A two-dimensional donor with Rashba and Dresselhaus couplings, in a Zeeman field

In effective atomic units, H = ½p² + 1.75σ_xp_y − 1.25σ_yp_x − σ_z − 1/r, with Pauli matrices σ. The Rashba and Dresselhaus constants are 1.5 and 0.25, with x along [110]. Enclose E, the second level with J_z = L_z + σ_z/2 ≡ 1/2 mod 2, in the 2D continuum.

Bounds, including intermediate ones, are rounded outwards (lower ones down, upper ones up), and each ε up to which W ≥ 0 is proved is rounded down. Gaps and percentages come from the printed numbers.

Without the attraction, H₀ has the lowest band ½p² − √((1.75p_y)² + (1.25p_x)² + 1²). At its minimum the spin makes an angle with the field whose cosine is 16/49, and the energy is E₀ = −1.75²/2 − 1²/6.125 ≈ −1.69452.

Giving 0.14p² to the attraction puts its second level in this sector, n = 3/2, at −(2/9)/0.28. Then the band of H₀ − 0.14p² starts at −1.75²/1.44 − 0.72·1²/6.125 ≥ −2.2443. Together, E ≥ −3.0380.

To prove E ≥ ε, show that H − ε has at most one negative eigenvalue. For a share t of the kinetic energy, write H − ε = [t(p² + λ²)/2 − 1/r] + W. The bracket is diagonal in the Sturmians, which are Coulomb functions with the common exponent λ and ⟨1/r⟩ = 1. Its entries are tλn − 1, with n = radial nodes + |m| + ½, so only the first few are negative. If W ≥ 0, then W ≥ WP(PWP)⁻¹PW for any projector P (Aronszajn), and with P on a few Sturmians that leaves a finite matrix.

Now P takes all Sturmians with n ≤ N. The upper bound is Rayleigh–Ritz's in the same shells, with its own λ, and both are checked in interval arithmetic.
N | functions | λ | t | lower | upper | gap/binding | seconds, given λ
3/2 | 4 | 1.8 | 0.27 | −2.66 | −1.22 | 3.3 | 0.009
5/2 | 9 | 2 | 0.19 | −2.41 | −1.89 | 1.2 | 0.009
9/2 | 25 | 2 | 0.14 | −2.201 | −2.082 | 0.27 | 0.01
13/2 | 49 | 2 | 0.124 | −2.143 | −2.1210 | 0.051 | 0.02
19/2 | 100 | 2 | 0.12 | −2.13034 | −2.12904 | 0.0030 | 0.02
27/2 | 196 | 2 | 0.12 | −2.129729 | −2.129703 | 6.0e-5 | 0.04
39/2 | 400 | 2 | 0.12 | −2.129717023 | −2.129716967 | 1.3e-7 | 0.2
With E₀ = −2657/1568, the binding energy obeys 0.435201660 ≤ E₀ − E ≤ 0.435201717, and relative gaps use its lower end. The earlier lower bound falls short of the best upper one by 209% (shared kinetic energy).

Keeping only the lowest angular momenta, at N = 27/2 and the same λ, with t searched afresh:
max abs(m) | its weight in ψ at N = 39/2 (uncertified) | lower | upper
0 | 0.0771 | −3.11 | −1.22
1 | 0.2549 | −2.58 | −1.84
2 | 0.4580 | −2.37 | −2.02
3 | 0.0770 | −2.222 | −2.052
4 | 0.1059 | −2.169 | −2.115

At N = 27/2 and λ = 2, a small t leaves more Sturmians with tλn < 1, and a large t makes W ≥ 0 fail sooner:
t | 1/(tλ) | W ≥ 0 is proved up to ε = | lower
0.01 | 50.0 | −1.7284 | none found
0.03 | 16.7 | −1.7970 | none found
0.07 | 7.14 | −1.9384 | −2.129783
0.12 | 4.17 | −2.1238 | −2.129729
0.23 | 2.17 | −2.5744 | −2.575

The best Ritz function's moments (uncertified) are ⟨1/r⟩ ≈ 0.790, ⟨r⟩ ≈ 1.66, ⟨σ_xp_y⟩ ≈ −1.34, ⟨σ_yp_x⟩ ≈ 0.397 and ⟨σ_z⟩ ≈ 0.312.

Other levels, bounded the same way:
sector | level | lower | upper | level − E ≥ | ≤
J_z ≡ −1/2 mod 2 | 1 | −3.64505 | −3.64504 | −1.51534 | −1.51532
J_z ≡ 1/2 mod 2 | 1 | −4.45290 | −4.45289 | −2.32319 | −2.32317

Varying the Zeeman field:
Zeeman field | E₀ | binding at least | at most
0 | −49/32 | 0.46299 | 0.46300
0.5 | −2465/1568 | 0.44604 | 0.44605
1 | −2657/1568 | 0.43520 | 0.43521
2 | −3425/1568 | 0.45560 | 0.45561
4 | −4 | 0.38950 | 0.38951
So the binding energy isn't monotonic in it.